The ground state's angular momentum in a quantum ring in a non-uniform field

The Hamiltonian H = (−i∇ − A)² acts on the continuum ring 1/3 < r < 1, with ∂ψ/∂r = 0 at r = 1/3 and ψ = 0 at r = 1. The field is B = −2 + 8r², in the hole too, plus a line of 0.5 flux quanta at the centre, so A_φ = 0.5/r − r + 2r³. Which angular factor e^(imφ) has the lowest level E, and what is E?

Bounds are rounded outwards (lower ones down, upper ones up). Gaps come from the printed numbers.

The enclosed flux is Φ = 0.5 − r² + 2r⁴ quanta, and sector m has the potential (m − Φ)²/r². Since 0.375 ≤ Φ ≤ 1.5, any m < 0 or m > 2 has a higher potential everywhere than the nearer of those two, and can't be lowest. Put r = 1/3 + (2/3)x and call the radial function f(x). For f > 0 obeying the boundary conditions, a sector's lowest level lies within the range of Hf/f (Barta). When its numerator and denominator are expanded in x^j(1 − x)^(n − j), with n the larger degree, Hf/f is a weighted mean of the ratios of their coefficients. Numerical solutions suggest separating the sectors at 9.4.

m = 0: Hf = [−(6561 + 26244x + 26244x²)f″ − (13122 + 26244x)f′ + (4489 − 5360x + 4816x² + 15232x³ − 1088x⁴ + 1024x⁵ + 19456x⁶ + 16384x⁷ + 4096x⁸)f]/(2916 + 11664x + 11664x²), with f′(0) = 0.
  f = (1 − x)(7 + 7x − 3x² − 4x³ + 2x⁴), f′ = −20x − 3x² + 24x³ − 10x⁴,
  Hf/f = (162643 + 951809x + 1714829x² + 164704x³ − 1197222x⁴ − 76128x⁵ + 95328x⁶ + 282624x⁷ + 78720x⁸ − 96256x⁹ − 38912x¹⁰ + 16384x¹¹ + 8192x¹²)/(20412 + 102060x + 154548x² + 34992x³ − 75816x⁴ − 23328x⁵ + 23328x⁶).
The ratios are 162643/20412 ≈ 7.97, 2903525/347004 ≈ 8.37, 22919166/2624400 ≈ 8.73, 105443949/11684412 ≈ 9.02, 315009189/34137612 ≈ 9.23, 644965146/69021720 ≈ 9.34, 930007332/99144000 ≈ 9.38, 953650098/102077496 ≈ 9.34, 691923789/74874132 ≈ 9.24, 347687073/38220012 ≈ 9.10, 115460478/12912048 ≈ 8.94, 22891329/2598156 ≈ 8.81, 2066715/236196 ≈ 8.75, all below 9.4.

m = 1: Hf = [−(6561 + 26244x + 26244x²)f″ − (13122 + 26244x)f′ + (9025 + 7600x − 2960x² − 26240x³ − 21824x⁴ + 1024x⁵ + 19456x⁶ + 16384x⁷ + 4096x⁸)f]/(2916 + 11664x + 11664x²).
  f = (1 − x)(9 + 9x − 5x² − 2x⁴ + x⁵), f′ = −28x + 15x² − 8x³ + 15x⁴ − 6x⁵,
  Hf/f = (264933 + 1238751x + 1728739x² + 591496x³ − 278362x⁴ − 1006959x⁵ + 306960x⁶ + 366960x⁷ + 104448x⁸ − 68928x⁹ − 58368x¹⁰ − 13312x¹¹ + 8192x¹² + 4096x¹³)/(26244 + 131220x + 195372x² + 46656x³ − 64152x⁴ − 20412x⁵ − 11664x⁶ + 11664x⁷).
The ratios are 264933/26244 ≈ 10.09, 4682880/472392 ≈ 9.91, 37258525/3817044 ≈ 9.76, 177136029/18362052 ≈ 9.65, 562669558/58780728 ≈ 9.57, 1262497554/132468048 ≈ 9.53, 2059409466/216547992 ≈ 9.51, 2473060950/260311320 ≈ 9.50, 2187083025/230320260 ≈ 9.50, 1408447440/148243608 ≈ 9.50, 643538601/67502484 ≈ 9.53, 198297477/20601540 ≈ 9.63, 37082772/3779136 ≈ 9.81, 3188646/314928 ≈ 10.13, all above 9.4.

m = 2: Hf = [−(6561 + 26244x + 26244x²)f″ − (13122 + 26244x)f′ + (66049 + 20560x − 10736x² − 67712x³ − 42560x⁴ + 1024x⁵ + 19456x⁶ + 16384x⁷ + 4096x⁸)f]/(2916 + 11664x + 11664x²).
  f = (1 − x)(7 + 7x − 5x²), f′ = −24x + 15x²,
  Hf/f = (619807 + 1511681x + 919503x² − 651936x³ − 718224x⁴ + 47808x⁵ + 356160x⁶ + 245760x⁷ + 46080x⁸ − 53248x⁹ − 20480x¹⁰)/(20412 + 102060x + 148716x² + 23328x³ − 58320x⁴).
The ratios are 619807/20412 ≈ 30.36, 7709751/306180 ≈ 25.18, 42415947/1985796 ≈ 21.36, 135501444/7336656 ≈ 18.47, 277604982/17128584 ≈ 16.21, 380203146/26471448 ≈ 14.36, 352000566/27497880 ≈ 12.80, 217816452/19000656 ≈ 11.46, 86992299/8371836 ≈ 10.39, 20726199/2125764 ≈ 9.75, 2302911/236196 ≈ 9.75, all above 9.4.

So the ground state has m = 0. Polynomials fitted to flatten Hf/f about the numerical energies, checked exactly, for it and for m = 1, which lies about 0.678 higher:
degree | E ≥ | E ≤ | m = 1 level ≥ | ≤ | E's gap/splitting | seconds
3 | 8.7 | 11.8 | 8.7 | 10.9 | 4.6 | 0.01
4 | 8.4 | 10.1 | 9.1 | 10.6 | 2.5 | 0.02
6 | 8.959 | 8.985 | 9.619 | 9.679 | 0.038 | 0.02
8 | 8.9710 | 8.9733 | 9.6484 | 9.6510 | 0.0034 | 0.03
11 | 8.9721669 | 8.9721767 | 9.649682 | 9.649725 | 1.4e-5 | 0.04
15 | 8.97217169 | 8.97217193 | 9.64970284 | 9.64970346 | 3.5e-7 | 0.06

The candidate sectors' lowest levels are about 8.972 (m = 0), 9.650 (m = 1) and 17.633 (m = 2).

The lowest sector as B is scaled, with the flux line fixed:
factor | m | lower | upper
0.3 | 0 | 9.1635 | 9.1636
0.55 | 0 | 9.0895 | 9.0896
0.85 | 0 | 9.0090 | 9.0091
1 | 0 | 8.9721 | 8.9722
1.1 | 0 | 8.9488 | 8.9489
So E is lower at factor 0.55 than at 0.3, although the field is stronger.